Eight protons in the 0h11/2 shell with a repulsion in J = 8 pairs alone: bounds on the lowest I = 7 level

Eight protons occupy one j = 11/2 orbit, a finite basis of 12 states. In MeV,
H = n₈,
where n_J counts the pairs of angular momentum J = 0, 2, …, 10. The lowest level thus has as few J = 8 pairs as its quantum numbers permit. Bound E, the lowest of the two levels with total spin I = 7.

After allowing for any numerical error, bounds are rounded outwards (lower ones down, upper ones up). Gaps and percentages come from the printed numbers.

⟨H⟩ depends only on the mean n_J ≥ 0, so minimizing it under any conditions that every state obeys bounds E from below. There are 8·7/2 = 28 pairs, so E ≥ 28·0 = 0. Written as a sum over pairs, I² fixes X = 6 n₂ + 20 n₄ + 42 n₆ + 72 n₈ + 110 n₁₀ at I(I + 1) + 8·6·j(j + 1) = 56 + 1716 = 1772. These sum rules still give 0.00, at n₆ = 327/17 and n₁₀ = 149/17.

The square of the rank-k multipole operator (k = 2, …, 11) can't be negative. Recoupled into pairs, it is G_k = 8 + 2 Σ R_k(J) n_J ≥ 0, with R_k(J) = −12{11/2 11/2 J; 11/2 11/2 k} (a 6j symbol). The four holes form pairs too. In a channel of w = 2J + 1 states, reordering the operators counts h_J = n_J + w(1 − 2·8/12) ≥ 0 of them, so n₀ ≥ 1/3, n₂ ≥ 5/3, n₄ ≥ 3, n₆ ≥ 13/3, n₈ ≥ 17/3 and n₁₀ ≥ 7. With v particles unpaired (the seniority), the quasi-spin Casimir gives n₀ = (8 − v)(6 − v)/24. Only v = 4 occurs here, so n₀ = 1/3.

Of these 17 inequalities the minimum violates nine. Each step imposes the violated one that raises the bound most. Only the closest runners-up are named, and bounds come from the unrounded minima.
1. Imposing n₈ ≥ 17/3 gives E ≥ 5.66, at n₆ ≈ 16.07, n₈ = 17/3 and n₁₀ = 213/34. In its place, n₀ ≥ 1/3 would give no gain, n₂ ≥ 5/3 would give no gain and n₄ ≥ 3 would give no gain.
2. Imposing n₀ ≥ 1/3 gains nothing, but moves the minimum to n₀ = 1/3, n₆ = 264/17, n₈ = 17/3 and n₁₀ = 110/17.
3. Imposing n₂ ≥ 5/3 gains nothing, but moves the minimum to n₀ = 1/3, n₂ = 5/3, n₆ = 662/51, n₈ = 17/3 and n₁₀ = 125/17.
4. Imposing n₄ ≥ 3 gains nothing, but moves the minimum to n₀ = 1/3, n₂ = 5/3, n₄ = 3, n₆ ≈ 9.01, n₈ = 17/3 and n₁₀ = 283/34.
5. G₅ = 8 − (14586 n₀ − 102 n₂ − 5695 n₄ + 4953 n₆ − 2445 n₈ + 4851 n₁₀)/7293 is −0.056 there. Imposing G₅ ≥ 0 gains nothing, but moves the minimum to n₀ = 1/3, n₂ = 5/3, n₄ ≈ 3.0385, n₆ ≈ 8.9589, n₈ = 17/3 and n₁₀ ≈ 8.3360.
Now all 17 hold, and n₄ ≥ 3 is no longer tight. The linear program's multipliers give a certificate, in which no term after the first is negative in this sector. Using Σ n_J = 28,
H = 17/3 + h₈ ≥ 17/3.
Leaving out one group at a time, the linear program falls to 3.64 without the hole pairs, and can spare seniority, the even-rank G_k or the odd-rank G_k.

Trial states in this sector bound E from above. One of greatest G₂, with n_J ≈ 0.33, 2.57, 3.97, 5.63, 6.93, 8.56, gives E ≤ 6.93. The best I = 7 vector in 17 determinants (20 ms), with n_J ≈ 0.33, 2.10, 4.11, 6.42, 6.48, 8.56, gives E ≤ 6.48. The best vector's excess of 0.82 MeV over 5.66 comes from the certificate's terms (multiplier times value in the unrounded state), led by 1·0.809 for h₈ (99%). The other 1% is rounding.

For O of the form a†a†a† (T1) or a†a†a (T2), the three-body terms of O†O + OO† ≥ 0 cancel, which leaves 28 matrix conditions on the n_J, of size ≤ 6. Another minimum of the linear program violates nine, above all T2 at rank 7/2. That one implies −142 n₀ + 164 n₂ + 118 n₄ − 76 n₆ + 43 n₈ − 41 n₁₀ ≥ 0, where step 5 has −194, and this cut alone gains nothing. With all 28, a minimum (uncertified) has n_J ≈ 0.33, 2.62, 3.45, 6.96, 5.67, 8.97.
conditions | E ≥ | gap | time
sum rules | 0.00 | 888% | <1 ms
linear program | 5.66 | 112% | 2 ms
+ T1 | 5.66 | 112% | 20 ms
+ T2 | 5.66 | 112% | 50 ms
Gaps to the upper bound are shares of the 0.73 MeV of binding below 7.21, the mean energy of all states. So 5.66 ≤ E ≤ 6.48 MeV.

Adding ⟨H⟩ ≤ 6.48 and extremizing each n_J encloses its mean in the true lowest state.
J | linear program | + T1, T2
0 | 0.33 to 0.34 | 0.33 to 0.34
2 | 1.66 to 4.12 | 1.66 to 3.58
4 | 3.00 to 6.18 | 3.06 to 5.16
6 | 4.33 to 8.98 | 4.33 to 7.71
8 | 5.66 to 6.48 | 5.66 to 6.48
10 | 7.96 to 9.78 | 8.19 to 9.42